Contact forces on a line: energy bounds for ABCD with masses 1 : 4 : 2 : 2

Particles on a continuous line, at zero total momentum, have H = Σpᵢ²/2mᵢ − Σgᵢⱼ δ(xᵢ − xⱼ), with ħ = 1, masses m_A = 1, m_B = 4, m_C = 2 and m_D = 2, and couplings g_AB = 2, g_AC = −1, g_AD = 3, g_BC = 1, g_BD = 4 and g_CD = 4. Bound the bottom E of the spectrum of ABCD, and test its stability.

Bounds given as decimals are rounded outwards (lower ones down, upper ones up), and decimal values of ε down. Percentages come from the printed numbers.

Pairs. If the kinetic energy is shared out as Σaᵢⱼpᵢⱼ², with pᵢⱼ conjugate to xᵢ − xⱼ, each attractive pair contributes at least −g²/4a. With μ the reduced mass, the naive a = 1/(6μ) drops the pairs' overall motion, and Hall and Post's a = (mᵢ + mⱼ)/(2μΣm) does not. Their optimized version also mixes spectators' momenta into each pᵢⱼ (particles are numbered alphabetically). Percentages are gaps to the best upper bound, relative to its size.
The attractive pairs AB, AD, BC, BD and CD get a = (5/24, 1/4, 1/8, 1/8, 1/6) and E ≥ −24/5 − 9 − 2 − 32 − 24 = −359/5 (144%), or a = (25/72, 1/4, 1/4, 1/4, 2/9) and E ≥ −72/25 − 9 − 1 − 16 − 18 = −1172/25 (59%). With p₁₂ = (p₁ − p₂)/2 − (76/211)p₃ − (151/422)p₄, p₁₄ = (p₁ − p₄)/2 − (143/438)p₂ − (157/438)p₃, p₂₃ = (p₂ − p₃)/2 + (49/216)p₁ + (35/216)p₄, p₂₄ = (p₂ − p₄)/2 + (1/17)p₁ − (5/136)p₃ and p₃₄ = (p₃ − p₄)/2 − (41/206)p₁ − (20/103)p₂, the shares can be a = (0.2720, 0.4174, 0.09509, 0.3102, 0.3833), rounded down, and E ≥ −35.03 (19%).

Orderings. Cut space into the orderings of the particles, and split each contact's g into shares y and y′ for the two orderings that meet there. In one ordering, give the particles numbers u that step up by y from left to right. Completing the squares |∂ᵢΨ + 2mᵢuᵢΨ|², with Σmu shifted to 0, absorbs those shares and leaves the energy ε = −2[Σmu² − (Σmu)²/Σm], so E ≥ min ε. One choice is y = g/2. Another is Barta's, 2mᵢuᵢ = −∂ᵢ ln ψ for ψ = exp(−Σκᵢⱼ|xᵢ − xⱼ|) with κ = μg, and then ε is ψ's local energy. Mirror images are counted together.
Here κ = 8/5 (AB), −2/3 (AC), 2 (AD), 4/3 (BC), 16/3 (BD) and 4 (CD).
ordering | ε for y = g/2 | 2mu from ψ | its ε
ABCD | −202/9 | −44/15, −76/15, −10/3, 34/3 | −212/5
ABDC | −496/9 | −44/15, −76/15, 10/3, 14/3 | −236/15
ACBD | −15 | −44/15, −6, −12/5, 34/3 | −692/15
ACDB | −460/9 | −44/15, −6, 2/3, 124/15 | −988/45
ADBC | −289/9 | −44/15, −22/3, 28/5, 14/3 | −244/9
ADCB | −322/9 | −44/15, −22/3, 2, 124/15 | −1228/45
BACD | −154/9 | −124/15, 4/15, −10/3, 34/3 | −652/15
BADC | −58 | −124/15, 4/15, 10/3, 14/3 | −84/5
BCAD | −58/9 | −124/15, −2, −16/15, 34/3 | −380/9
BDAC | −36 | −124/15, −2/3, 64/15, 14/3 | −116/5
CABD | −163/9 | −14/3, −64/15, −12/5, 34/3 | −2132/45
CBAD | −202/9 | −14/3, −28/5, −16/15, 34/3 | −1892/45
Halving is limited by BADC, where u = (0, 1, 5/2, 9/2) and E ≥ −2[54 − 15²/9] = −58 (97%). Barta's choice is limited by CABD, and gives E ≥ −2132/45 (61%).

Best shares. Maximizing min ε, with y + y′ ≥ g at each contact, is a convex problem, whose solution is rounded here. The last column compares its multipliers with the orderings' probabilities in the best one-term trial state, each rounded so that they add up to 1.
ordering | y | ε | probability
ABCD | 0.86, 0.03, 2.9 | −30.14 | 0.110 / 0.096
ABDC | 1.06, 1.65, 1.1 | −30.08 | 0.137 / 0.169
ACBD | −0.06, 0.97, 2.54 | −30.13 | 0.112 / 0.094
ACDB | −0.13, 1.53, 1.46 | −29.92 | 0.098 / 0.104
ADBC | 0.35, 2.35, 0.65 | −30.10 | 0.137 / 0.150
ADCB | 0.08, 2.47, 0.35 | −30.15 | 0.089 / 0.095
BACD | 1.14, −0.8, 2.92 | −30.12 | 0.042 / 0.035
BADC | 0.94, 1.14, 1.08 | −30.04 | 0.052 / 0.062
BCAD | 0.54, −0.2, 2.92 | −29.90 | 0.035 / 0.031
BDAC | 1.61, 1.86, −0.87 | −30.08 | 0.059 / 0.060
CABD | −0.94, 1.67, 2.39 | −29.96 | 0.071 / 0.054
CBAD | 0.46, 0.33, 2.65 | −30.18 | 0.058 / 0.050
So E ≥ −30.18, and with six decimals in y, E ≥ −30.07 (2.1%, 0.09 s).

Upper bounds. The state exp(−Σ c × gap between neighbours) is continuous if each rate c depends only on the two groups that the gap separates, and an ordering then has weight Π1/c, as does its mirror image.
Barta's ψ has c = 44/15 (A|BCD), 124/15 (B|ACD), 14/3 (C|ABD), 34/3 (D|ABC), 8 (AB|CD), 134/15 (AC|BD) and 154/15 (AD|BC), and the weighted mean of its ε gives E ≤ −28.40. Rates (3.3, 9, 5.7, 10, 8.9, 9.1, 10) give −29.14, and a sum of six such terms gives −29.44 (3.4 s).

Result. The same method bounds the fragments, whose energies are the break-up thresholds. For the whole cluster, −30.07 ≤ E ≤ −29.44. The thresholds obey E(BCD) ≥ −23.57, E(ABD) ≥ −18.73, E(BD) + E(AC) ≥ −10.67 and E(ACD) ≥ −10.23, and the rest are no lower than the last, so ABCD is stable by at least 5.8.